Concavity in a coupling for two electrons on a trigonal bipyramid

The bonds ⟨ij⟩ are 1–2, 1–3, 1–4, 1–5, 2–3, 2–4, 2–5, 3–4, 3–5. An up and a down electron hop with amplitude −t, and have energy U on the same site and V on bonded sites. Bound the lowest eigenvalue E(U) over the whole range given, and at its midpoint the ground-state mean O of dH/dU, which is the projector on sharing a site.
  (a) t = 1 on 1–2, 1–3, 2–3 and 3 elsewhere; V = 1; −5 ≤ U ≤ 1
  (b) t = 2 on 1–2, 1–3, 2–3 and 1 elsewhere; V = 1; 3 ≤ U ≤ 9
  (c) t = 1; V = 2; −5 ≤ U ≤ 1
  (d) t = 1; V = 3; 0 ≤ U ≤ 6

Bounds are rounded outwards (lower ones down, upper ones up). Percentages come from the rounded numbers as printed.

(a) Let ψ depend on the particles' sites, in the order named. No off-diagonal element is positive, so by Perron–Frobenius some ground state is nonnegative and has every symmetry. Up to the site permutations (1 2 3), (1 2) and (4 5), and exchanging the electrons, the amplitudes (with their weights) are ψ₁ on [1,1] (3), ψ₂ on [1,2] (6), ψ₃ on [1,4] (12), ψ₄ on [4,4] (2), ψ₅ on [4,5] (2). The weight w counts the configurations that share an amplitude. H is symmetric for the squared norm Σ wψ², and ⟨H⟩ = Σ wψ(Hψ)/Σ wψ². On the amplitudes, H acts as
  (Hψ)₁ = Uψ₁ − 4ψ₂ − 12ψ₃
  (Hψ)₂ = −2ψ₁ − ψ₂ − 12ψ₃
  (Hψ)₃ = −3ψ₁ − 6ψ₂ − ψ₃ − 3ψ₄ − 3ψ₅
  (Hψ)₄ = −18ψ₃ + Uψ₄
  (Hψ)₅ = −18ψ₃

For any positive ψ, the lowest level is a weighted average of the entry-by-entry ratios Hψ/ψ, as the overlap of ψ with that nonnegative ground state shows. So the least ratio is a lower bound (Barta). Barta's bound at the two ends:
  at U = −5, ψ = (41, 29, 33, 48, 34) gives Hψ = (−717, −507, −576, −834, −594) and E ≥ −717/41 ≥ −17.49
  at U = 1, ψ = (49, 49, 53, 57, 60) gives Hψ = (−783, −783, −845, −897, −954) and E ≥ −783/49 ≥ −15.98
A minimum of linear functions is concave, so in between E lies above the chord through these bounds: E ≥ −16.235 + 0.251U, with its left end kept and its slope rounded down.

The trial state (13, 11, 12, 15, 13) gives
  E ≤ [−7332 − 11946 − 28944 − 6480 − 5616 + (507 + 450)U]/(507 + 726 + 1728 + 450 + 338) = (−60318 + 957U)/3749,
so −16.737 ≤ E(−2) ≤ −16.59. The midpoint's ground state is a trial state at both ends, so E(midpoint ± s) ≤ E(midpoint) ± sO. Thus (−15.98 + 16.59)/3 ≤ O ≤ (−16.59 + 17.49)/3, or 0.203 ≤ O ≤ 0.300. Numerically (uncertified) E(−2) ≈ −16.601 and O ≈ 0.251, so the range is 39% of |O|.

(b) Now
  (Hψ)₁ = Uψ₁ − 8ψ₂ − 4ψ₃
  (Hψ)₂ = −4ψ₁ − 3ψ₂ − 4ψ₃
  (Hψ)₃ = −ψ₁ − 2ψ₂ − 3ψ₃ − ψ₄ − ψ₅
  (Hψ)₄ = −6ψ₃ + Uψ₄
  (Hψ)₅ = −6ψ₃

Barta's bound at the two ends:
  at U = 3, ψ = (49, 56, 34, 18, 23) gives Hψ = (−437, −500, −304, −150, −204) and E ≥ −152/17 ≥ −8.95
  at U = 9, ψ = (36, 58, 38, 14, 29) gives Hψ = (−292, −470, −309, −102, −228) and E ≥ −309/38 ≥ −8.14
The chord gives E ≥ −9.355 + 0.135U.

The trial state (8, 11, 7, 3, 5) gives
  E ≤ [−2784 − 6138 − 4956 − 252 − 420 + (192 + 18)U]/(192 + 726 + 588 + 18 + 50) = (−14550 + 210U)/1574,
so −8.545 ≤ E(6) ≤ −8.44. The ends then give (−8.14 + 8.44)/3 ≤ O ≤ (−8.44 + 8.95)/3, or 0.100 ≤ O ≤ 0.170. Numerically E(6) ≈ −8.444 and O ≈ 0.134, so the range is 52% of |O|.

(c) Now
  (Hψ)₁ = Uψ₁ − 4ψ₂ − 4ψ₃
  (Hψ)₂ = −2ψ₁ − 4ψ₃
  (Hψ)₃ = −ψ₁ − 2ψ₂ − ψ₄ − ψ₅
  (Hψ)₄ = −6ψ₃ + Uψ₄
  (Hψ)₅ = −6ψ₃

Barta's bound at the two ends:
  at U = −5, ψ = (52, 22, 18, 35, 14) gives Hψ = (−420, −176, −145, −283, −108) and E ≥ −283/35 ≥ −8.09
  at U = 1, ψ = (59, 53, 45, 41, 48) gives Hψ = (−333, −298, −254, −229, −270) and E ≥ −254/45 ≥ −5.65
The chord gives E ≥ −6.06 + 0.406U, with its left end kept and its slope rounded down.

The trial state (13, 8, 7, 9, 6) gives
  E ≤ [−2340 − 2592 − 3696 − 756 − 504 + (507 + 162)U]/(507 + 384 + 588 + 162 + 72) = (−9888 + 669U)/1713,
so −6.872 ≤ E(−2) ≤ −6.55. The ends then give (−5.65 + 6.55)/3 ≤ O ≤ (−6.55 + 8.09)/3, or 0.300 ≤ O ≤ 0.514. Numerically E(−2) ≈ −6.558 and O ≈ 0.396, so the range is 54% of |O|.

(d) Now
  (Hψ)₁ = Uψ₁ − 4ψ₂ − 4ψ₃
  (Hψ)₂ = −2ψ₁ + ψ₂ − 4ψ₃
  (Hψ)₃ = −ψ₁ − 2ψ₂ + ψ₃ − ψ₄ − ψ₅
  (Hψ)₄ = −6ψ₃ + Uψ₄
  (Hψ)₅ = −6ψ₃

Barta's bound at the two ends:
  at U = 0, ψ = (48, 34, 29, 33, 33) gives Hψ = (−252, −178, −153, −174, −174) and E ≥ −153/29 ≥ −5.28
  at U = 6, ψ = (31, 41, 37, 22, 54) gives Hψ = (−126, −169, −152, −90, −222) and E ≥ −169/41 ≥ −4.13
The chord gives E ≥ −5.28 + 0.191U, with its left end kept and its slope rounded down.

The trial state (10, 10, 9, 7, 12) gives
  E ≤ [−2280 − 2760 − 4320 − 756 − 1296 + (300 + 98)U]/(300 + 600 + 972 + 98 + 288) = (−11412 + 398U)/2258,
so −4.707 ≤ E(3) ≤ −4.52. The ends then give (−4.13 + 4.52)/3 ≤ O ≤ (−4.52 + 5.28)/3, or 0.130 ≤ O ≤ 0.254. Numerically E(3) ≈ −4.526 and O ≈ 0.181, so the range is 69% of |O|.